Temple's bound by hand for the lowest Pᵉ level of charges −2, −1, +6 with masses 8, 1, ∞

Particles 1, 2 and 3 have charges −2, −1, +6 and masses 8, 1, ∞, and move in continuous space. With ħ = 1,
H = p₁²/16 + p₂²/2 − 12/r₁ − 6/r₂ + 2/r₁₂,
where r₁ and r₂ are measured from particle 3.
The Pᵉ sector has L = 1 and even parity. It has no s orbitals, so its continuum starts at E∞ = −144, the 2p energy of the pair (1, 3). Enclose its lowest level E₁ with a single exponential, relative to the binding energy B = E∞ − E₁.

Bounds are rounded outwards (lower ones down, upper ones up). Gaps and the final percentages come from the printed numbers.

The next level. Removing the positive term 2/r₁₂ lowers the first levels to −148.5 (2p2p), −146 (2p3p), −145.125 (2p4p) and −144.72 (2p5p). On 2p2p, 2p3p and 2p4p, r₁₂ has the matrix D ≈ [0.8353, −0.2944, −0.1231; −0.2944, 2.084, −0.6266; −0.1231, −0.6266, 3.834], and by Cauchy–Schwarz 1/r₁₂ is at least the operator that is D⁻¹ on them and 0 elsewhere (Bazley's projection). Adding 2D⁻¹ to their energies gives [−145.9406, 0.4062, 0.1486; 0.4062, −144.9262, 0.1885; 0.1486, 0.1885, −144.5678], with eigenvalues −146.087, −144.926 and −144.422. 2p5p and the higher states stay put, so, rounding down, E₂ ≥ −144.93. With no level in between, (H − E₁)(H + 144.93) ≥ 0, which is Temple's E₁ ≥ ⟨H⟩ − σ²/(−144.93 − ⟨H⟩) for a state with ⟨H⟩ < −144.93 and variance σ².

An uncorrelated function. Take φ = A exp(−48r₁ − 2r₂), with wⱼ = xⱼ + iyⱼ, A = w₁z₂ − z₁w₂ and θᵢ the angle at particle i:
Hφ/φ = −146 − 2/r₂ + 2/r₁₂.
Here ⟨1/r₂⟩ = 1 and ⟨1/r₁₂⟩ ≈ 0.998280, so ⟨H⟩ ≈ −146.00000 − 2.00000 + 1.99656 = −146.00344, which rounds up to −146.0034. Also ⟨1/r₁₂²⟩ ≈ 1.32660, ⟨1/r₂²⟩ = 4/3 and ⟨1/(r₂r₁₂)⟩ ≈ 1.32717. The covariances of 1/r₂ and 1/r₁₂ are
[0.33333, 0.32889; 0.32889, 0.33004].
Weighted by the coefficients in Hφ/φ, the diagonal gives 1.3333 + 1.3202 and the cross terms −2.6311, so σ² ≈ 0.0224. Subtracting 0.0224/1.0734 gives −146.0243 ≤ E₁ ≤ −146.0034.

For scale, a separate calculation with 111 Hylleraas terms gives −146.0036038 ≤ E₁ ≤ −146.0036026, whose upper end gives B ≈ 2.00. These are several choices of exp(−αr₁ − βr₂ + γr₁₂), some tuned on a coarse grid:
choice | α, β, γ | E₁ ≤ | σ² | E₁ ≥ | gap/B
hydrogenic | 48, 3, 0 | −145.5114 | 2.94 | −150.57 | 2.5
tuned for ⟨H⟩ at γ = 0 | 48, 2, 0 | −146.0034 | 0.0224 | −146.0243 | 0.010
tuned for Temple at γ = 0 | 48, 2, 0 | −146.0034 | 0.0224 | −146.0243 | 0.010
tuned for ⟨H⟩ | 48, 2, 0 | −146.0034 | 0.0224 | −146.0243 | 0.010
tuned for Temple | 48, 2, 0 | −146.0034 | 0.0224 | −146.0243 | 0.010
exact cusps | 48, 3, 8/9 | −145.9501 | 5.67 | −151.51 | 2.8

One more term, ψ = (1 + t f) A exp(−48r₁ − 2r₂), with t chosen for the lower bound:
f | t | E₁ ≤ | σ² | E₁ ≥ | gap/B
r₁₂ | 0.023 | −146.0031 | 0.0184 | −146.0203 | 0.0086
r₁₂² | 0.0052 | −146.0033 | 0.0211 | −146.0230 | 0.0099
r₁r₂ cos θ₃ | −0.0092 | −146.003454 | 0.0212 | −146.0233 | 0.0099
r₂² | 0.034 | −145.9992 | 0.0257 | −146.0233 | 0.012
(r₁₂ − r₂) | 0.025 | −146.00348 | 0.0177 | −146.0200 | 0.0083
The table leaves out f = (r₁ − r₂)², r₁r₂, r₁ and r₂, each of which removes under 3% of the lower bound's error. For f = (r₁₂ − r₂), in Lehmann's form, E₁ ≥ −144.93 + ‖(H + 144.93)ψ‖²/⟨ψ|H + 144.93|ψ⟩ ≈ −144.93 − (1.17466 − 0.365711t + 7.42864t²)/(1.07344 + 0.00623598t − 0.0635133t²), which at t = 0.025 is at least −146.0200.

Measured from −146.0036026, that function's upper bound is 0.0061% of B higher and its lower bound 0.82% lower, against 120% without repulsion. Bazley's small matrix itself gives E₁ ≥ −146.09, which is 4.3% lower.